Three strictly correlated electrons in a row of two Gaussian dots

On a continuous line, the density ρ is a sum of normalized peaks, with weights 1 for exp(−0.5x²) and 2 for exp(−0.5(x − 2)²). Pairs at distance d repel with w = 1/(d + 1). V is the least mean repulsion of any plan, a joint distribution of the three positions with density ρ.

Bounds on the repulsion are rounded outwards (lower ones down, upper ones up), but the terms of a sum to the nearest. Gaps come from the printed numbers.

Let N(x) be the mean number to the left of x. For falling, convex w, Seidl's plan is optimal (Colombo, De Pascale and Di Marino): draw t uniformly from (0, 1), and put the electrons where N(x) = t, t + 1 and t + 2. It keeps the count in every interval as steady as whole numbers allow. Here the electrons' territories meet at x = 0.77 and 2.03.

To bound its energy, cut t into K equal slices. Since w is convex, a pair's mean repulsion in a slice is at least w at its mean distance (Jensen), and at most the chord of w there, drawn across all distances that the positions' ranges allow (w at the least, if they are unbounded). For K = 5, with the chords from unrounded positions:
t | ranges of the positions | mean positions | repulsion ≥ | ≤
0 to 0.2 | −∞ to −0.86, 0.77 to 1.06, 2.03 to 2.27 | −1.406, 0.917, 2.146 | 0.3009 + 0.2197 + 0.4486 ≥ 0.969 | 1.093
0.2 to 0.4 | −0.86 to −0.31, 1.06 to 1.32, 2.27 to 2.53 | −0.56, 1.19, 2.40 | 0.3636 + 0.2525 + 0.4525 ≥ 1.068 | 1.086
0.4 to 0.6 | −0.31 to 0.11, 1.32 to 1.56, 2.53 to 2.85 | −0.095, 1.439, 2.683 | 0.3946 + 0.2647 + 0.4456 ≥ 1.104 | 1.121
0.6 to 0.8 | 0.11 to 0.46, 1.56 to 1.79, 2.85 to 3.28 | 0.2857, 1.6769, 3.0472 | 0.41820 + 0.26585 + 0.42189 ≥ 1.105 | 1.124
0.8 to 1 | 0.46 to 0.77, 1.79 to 2.03, 3.28 to ∞ | 0.62, 1.91, 3.76 | 0.4367 + 0.2415 + 0.3509 ≥ 1.029 | 1.171

Averaging over the slices, with the last upper bound standing for V in gap/V:
K | V ≥ | V ≤ | gap/V | time
1 | 1.04 | 2.45 | 133% | 0.03 s
2 | 1.05 | 1.39 | 32% | 0.04 s
5 | 1.0550 | 1.1190 | 6.0% | 0.02 s
20 | 1.0576 | 1.0646 | 0.66% | 0.07 s
100 | 1.05793 | 1.05868 | 0.071% | 0.2 s
500 | 1.057973 | 1.058071 | 0.0093% | 1 s

The dual certificate is the Kantorovich potential u, whose slope at x is the leftward force from the other electrons when one is at x. With u(−∞) = 0, uncertified and from unrounded positions:
x | ρ | N(x) | the others | u′ | u
−2 | 0.054 | 0.023 | 0.8, 2.1 | 0.11 | 0.46
−1.5 | 0.13 | 0.067 | 0.9, 2.1 | 0.14 | 0.52
−1 | 0.25 | 0.161 | 1.0, 2.2 | 0.17 | 0.60
−0.5 | 0.39 | 0.321 | 1.2, 2.4 | 0.20 | 0.69
0 | 0.51 | 0.546 | 1.5, 2.8 | 0.23 | 0.80
0.5 | 0.61 | 0.825 | 1.8, 3.4 | 0.25 | 0.92
1 | 0.73 | 1.159 | −1.0, 2.2 | 0.09 | 1.02
1.5 | 0.83 | 1.550 | 0.0, 2.8 | 0.03 | 1.05
2 | 0.85 | 1.977 | 0.7, 4.3 | −0.10 | 1.04
2.5 | 0.72 | 2.377 | −0.4, 1.3 | −0.27 | 0.91
3 | 0.49 | 2.681 | 0.3, 1.7 | −0.25 | 0.78
3.5 | 0.26 | 2.866 | 0.6, 1.9 | −0.21 | 0.66
4 | 0.11 | 2.954 | 0.7, 2.0 | −0.16 | 0.57
4.5 | 0.035 | 2.988 | 0.8, 2.0 | −0.13 | 0.50

Moving the peaks, with their shapes fixed (K = 200):
centres | V ≥ | V ≤
0, 1 | 1.21737 | 1.21774
0, 1.5 | 1.14166 | 1.14200
0, 3 | 0.90848 | 0.90875
0, 4 | 0.80300 | 0.80324